Bounds from concavity in the pair-hopping model on the stub chain at n = 2/9

Spin-½ electrons move on an infinite one-dimensional lattice with sites A, B and C in each cell. Each cell's bonds, with the far end's cell offset in brackets, are of two types:
  α (backbone): A–B, B–A(1), with t = 1, W = 0.5
  β (stubs): A–C, with t = 0.7, W = 0.24
Coordination numbers are 3 for A, 2 for B, and 1 for C.

  H = Σ_bonds [−t T_ij − W P_ij] + Σ_sites U d_i,

with T_ij = Σ_σ (c†_iσ c_jσ + h.c.), n_i = n_i↑ + n_i↓, d_i = n_i↑ n_i↓ and P_ij = c†_i↑ c†_i↓ c_j↓ c_j↑ + h.c. Here U = 4. There are n = 2/9 electrons per site, or 2/3 per cell, and e is the ground-state energy per site. Let x = 0.7 be the hopping on the β bonds. What do energy bounds at other values of x prove about w = ⟨∂H/∂x⟩ per site, in any ground state at x = 0.7?

Bounds on e and w are rounded outwards (lower ones down, upper ones up), and a tiny safety margin can shift even round values. Gaps come from the printed numbers.

Here w = −(1/3)⟨T_ij on β bonds⟩, averaged over equivalent terms. The ground state at x = 0.7 is a trial state at any other x, so e(x) ≤ e(0.7) + (x − 0.7)w. A lower bound at a larger x therefore limits w from below, and one at a smaller x from above.

Lower bounds come from Anderson's argument. In a symmetry-averaged state equivalent terms have equal means, so one cell of H − μ Σ n_i has the same mean as any cluster operator h with the same total coefficient for each type of term. That mean is at least the lowest level of h over all particle numbers. The coefficients are optimized on the sites B0 A1 B1 C1, and then on B0 A1 B1 A2 B2 C2 A3 B3, there with T_ij and S_i·S_j allowed on further pairs (S_i the spin at i), in 6 s a point. Sites are named by position, so B1 is site B of cell 1. Upper bounds are from matrix-product states of bond dimension up to 56. The gap between the two is given relative to the energy that the upper bound gains over uncorrelated sites, filled at random so as to minimize just the on-site terms. These have energy 0.

At x = 0.7, with sites numbered from 1 as listed, the coefficients on four sites, at μ = −2.12, round to
  h = −2(T_12 + T_23)/2 − 0.7 T_24 − (P_12 + P_23)/2 − 0.24 P_24 + 4 d_2 + 4(d_1 + d_3)/2 + 4 d_4 + 2.12 n_2 + 2.12(n_1 + n_3)/2 + 2.12 n_4.
With 0, 1, 2, … electrons the lowest levels are about 0.000, 0.001, 0.44, 2.02, 4.26, 7.10, 11.41, 17.61, 24.72. The proved minimum gives e ≥ [−0.0001 − 2.12 × 2/3]/3 ≥ −0.4712. A separate certificate, not shown, has less rounded coefficients, and its own minimum over all particle numbers gives −0.4709.

At x = 1.4, the coefficients on four sites, at μ = −2.44, round to
  h = −2(T_12 + T_23)/2 − 1.4 T_24 − (P_12 + P_23)/2 − 0.24 P_24 + 4 d_2 + 4(d_1 + d_3)/2 + 4 d_4 + 2.44 n_2 + 2.44(n_1 + n_3)/2 + 2.44 n_4.
The levels are about 0.000, −0.001, 0.45, 2.06, 4.61, 7.69, 11.71, 18.58, 26.64. The proved minimum gives e ≥ [−0.0010 − 2.44 × 2/3]/3 ≥ −0.5426.

The table's other lower bounds, including all those on 8 sites, come from separate certificates that are not shown. Unless stated otherwise, what follows uses the better lower bound in each row.
x | lower bound, 4 sites | lower bound, 8 sites | upper bound | gap
0 | −0.4445 | −0.4052 | – | –
0.175 | −0.4463 | −0.4075 | – | –
0.35 | −0.4512 | −0.4142 | −0.4015 | 3.2%
0.525 | −0.4596 | −0.4247 | – | –
0.7 | −0.4709 | −0.4388 | −0.4245 | 3.4%
1.05 | −0.5021 | −0.4756 | – | –
1.4 | −0.5426 | −0.5198 | −0.5032 | 3.3%
2.1 | −0.6445 | −0.6247 | – | –
2.8 | −0.7647 | −0.7474 | – | –

The chords from x = 0.7 are:
  to 0: w ≤ (−0.4245 + 0.4052)/0.7 ≤ −0.027
  to 0.175: w ≤ (−0.4245 + 0.4075)/0.525 ≤ −0.032
  to 0.35: w ≤ (−0.4245 + 0.4142)/0.35 ≤ −0.029
  to 0.525: w ≤ (−0.4245 + 0.4247)/0.175 ≤ 0.002
  to 1.05: w ≥ (−0.4756 + 0.4245)/0.35 ≥ −0.146
  to 1.4: w ≥ (−0.5198 + 0.4245)/0.7 ≥ −0.137
  to 2.1: w ≥ (−0.6247 + 0.4245)/1.4 ≥ −0.143
  to 2.8: w ≥ (−0.7474 + 0.4245)/2.1 ≥ −0.154
So −0.137 ≤ w ≤ −0.032, from x = 1.4 and 0.175. The trial state has −0.084 (uncertified). With four sites the range is −0.158 to 0.029. The short chord to 1.05 is not the best, and over so small a step the gap 0.0143 amounts to 0.041 in w.

At x = 0.35 the best chords go to 1.05 and 0: w ≥ (−0.4756 + 0.4015)/0.7 ≥ −0.106 and w ≤ (−0.4015 + 0.4052)/0.35 ≤ 0.011, against −0.046 in the trial state.
At x = 1.4 the best chords go to 2.1 and 0.7: w ≥ (−0.6247 + 0.5032)/0.7 ≥ −0.174 and w ≤ (−0.5032 + 0.4388)/0.7 ≤ −0.092, against −0.136 in the trial state.
These two ranges overlap, so they do not prove that w changes at all. Concavity also fills in the table: e(0.875) is at least the average of −0.4388 and −0.4756, so at least −0.4572, and at most −0.4245 + 0.175 × (−0.032) ≤ −0.4301.